Bosons with attraction between neighbours on the two-leg ladder at filling 1

Each site of the infinite two-leg ladder holds any number of bosons, n = b†b. A site has 2 leg bonds and 1 rung bond.
H = −Σ_leg K_ij − Σ_rung K_ij − (1/3) Σ_leg n_i n_j − (1/3) Σ_rung n_i n_j + Σ u_i, with K_ij = b_i†b_j + h.c. and u = (3/2)n(n − 1).
Bound e, the lowest energy per site at mean density ⟨n⟩ = 1.

Bounds and percentage ranges are rounded outwards (lower ends down, upper ends up), and the tail's coefficients down. Gaps and other percentages come from the printed numbers.

Anderson's bound writes H as a sum of overlapping cluster Hamiltonians h, each at least its lowest level. A chemical potential handles the density: replacing u by v = u + 1.4n shifts e by 1.4. Each h conserves N = Σ n, so small N can be diagonalized (levels at or near the minimum are rounded down, to certified floors). For the tail of large N, h is bounded by a sum of one-site floors, since ±K_ij ≤ n_i + n_j, and 2n_i n_j ≤ n_i² + n_j².
A leg bond has h = −K₁₂ − (1/3)n₁n₂ + (1/3)(v₁ + v₂). On |1, 1⟩, |2, 0⟩ (symmetrized) it is [0.6, −2; −2, 29/15]. For N = 0…5 the lowest levels are 0, −0.533, −0.8416, −0.839, −0.529, 0.101. For whole n the floor is (1/3)n² − (31/30)n ≥ 0.7n − 2.2 on each end, so h ≥ 0.7N − 4.4, which is at least −0.2 from N = 6 on.
A rung bond has the same h as a leg bond.
So e ≥ −1.4 − 0.8416 + 1/2 × (−0.8416) ≥ −2.663.

For the star of bonds around a site, let h be 0.57u + 0.81n at the centre, plus the mean of 0.29u + 0.75n − K − (1/3)n n_centre over its 2 leg neighbours, plus 0.14u + 0.37n − 0.5K − (1/6)n n_centre for its rung neighbour. For N = 0…9 the lowest levels are 0, −0.301, −0.487, −0.58, −0.5821, −0.49, −0.303, −0.02, 0.358, 0.832. For whole n the floor is 0.605n² − 1.545n ≥ 0.3n − 1.27 on the centre, 0.13416n² − 0.3425n ≥ 0.3n − 0.74836 on each of 2 tips and (19/150)n² − 0.34n ≥ 0.3n − 0.78 on one tip, so h ≥ 0.3N − 3.54672, which is at least −0.5468 from N = 10 on. The stars add up to H with u replaced by u + 1.93n, so e ≥ −1.93 − 0.5821 ≥ −2.513.

Trial states bound e from above. The best Gutzwiller product of one-site states that was found has probabilities P(0), P(1), … ≈ 0.262, 0.506, 0.202, 0.028, 0.002, <0.001, … with |⟨b⟩| = 0.96. From its unrounded amplitudes, on-site energy 0.8854, neighbours' interaction −0.5 and hopping −2.766 give e ≤ −2.380. Products of clusters of 2 sites, holding all the rung bonds, give −2.387. Matrix-product states of bond dimension 2, 4, 8 and 12 give −2.412, −2.422, −2.423 and −2.424.

In the table, a cluster's bonds first have equal weights within a class, each with its share of its ends. Then each u, n, K_ij and n_i n_j gets its own weight. The chemical potential is optimized for every entry. Sectors up to the listed N are certified one by one, on symmetric states, which hold the lowest level by Perron–Frobenius. A double star is a bond and every bond that touches it. 'With all neighbours' adds every adjacent site, and all bonds among them. Gaps from the reweighted bounds to −2.424 are relative to T = 2.77, the size of the hopping energy in the matrix-product state.
clusters | sites | N ≤ | states in the largest sector | e ≥ (equal) | e ≥ (reweighted) | gap | seconds
bonds | 2, 2 | 24 | 13 | −2.663 | −2.663 | 8.6% | 0.2
stars | 4 | 12 | 252 | −2.514 | −2.512 | 3.2% | 0.4
4-rings | 4 | 12 | 119 | −2.521 | −2.521 | 3.5% | 0.1
double stars | 6, 6 | 18 | 16852 | −2.479 | −2.472 | 1.7% | 8
two 4-rings on one bond | 6 | 18 | 8536 | −2.476 | −2.472 | 1.7% | 2
bonds with all neighbours | 6, 6 | 18 | 16852 | −2.476 | −2.471 | 1.7% | 5

Once averaged over the lattice's symmetries, a state has the same ⟨n⟩, ⟨u⟩ and ⟨K⟩ throughout each class, and reweighting exploits that. The optimum of the equally weighted bonds with all neighbours has these uncertified averages:
part | averages | its best share of the class's u or K
α: 2 sites of degree 3 | ⟨n⟩ = 1.00, ⟨u⟩ = 0.771 | 0.53
β: 2 sites of degree 1 | ⟨n⟩ = 1.00, ⟨u⟩ = 0.706 | 0.05
γ: 2 sites of degree 2 | ⟨n⟩ = 1.00, ⟨u⟩ = 0.751 | 0.08
1 leg bond α–α | ⟨K⟩ = 1.85 | 0.57
2 leg bonds α–β | ⟨K⟩ = 1.87 | 0.20
2 rung bonds α–γ | ⟨K⟩ = 1.85 | 0.42
1 leg bond γ–γ | ⟨K⟩ = 1.88 | 0.02
δ: 2 sites of degree 3 | ⟨n⟩ = 1.00, ⟨u⟩ = 0.770 | 0.27
ε: 4 sites of degree 2 | ⟨n⟩ = 1.00, ⟨u⟩ = 0.745 | 0.07
1 rung bond δ–δ | ⟨K⟩ = 1.85 | 0.56
4 leg bonds δ–ε | ⟨K⟩ = 1.86 | 0.21
2 rung bonds ε–ε | ⟨K⟩ = 1.87 | 0.02
After reweighting, ⟨u⟩ = 0.765 on sites, ⟨K⟩ = 1.86 on leg bonds and ⟨K⟩ = 1.86 on rung bonds. Leaving the weights of n, of u or of the bonds unoptimized gives −2.472, −2.473 or −2.475. With all weights free, also making equivalent sites agree on every P(n) up to n = 4 adds nothing visible. Thus −2.471 ≤ e ≤ −2.424, and the Gutzwiller bound is too high by 1.5% to 3.3% of T.

With the hopping scaled by s, using reweighted stars:
s | e ≥ | Gutzwiller e ≤ | its largest |⟨b⟩|
1/4 | −0.666 | −0.562 | 0.67
1/2 | −1.177 | −1.066 | 0.89
3/4 | −1.823 | −1.701 | 0.94
5/4 | −3.222 | −3.080 | 0.97
3/2 | −3.943 | −3.793 | 0.98
2 | −5.404 | −5.240 | 0.99
As e is concave in s, the true hopping energy at s = 1 is at least (−5.404 + 2.424)/1 = −2.98 and at most (−2.424 + 1.177)/0.5 = −2.494.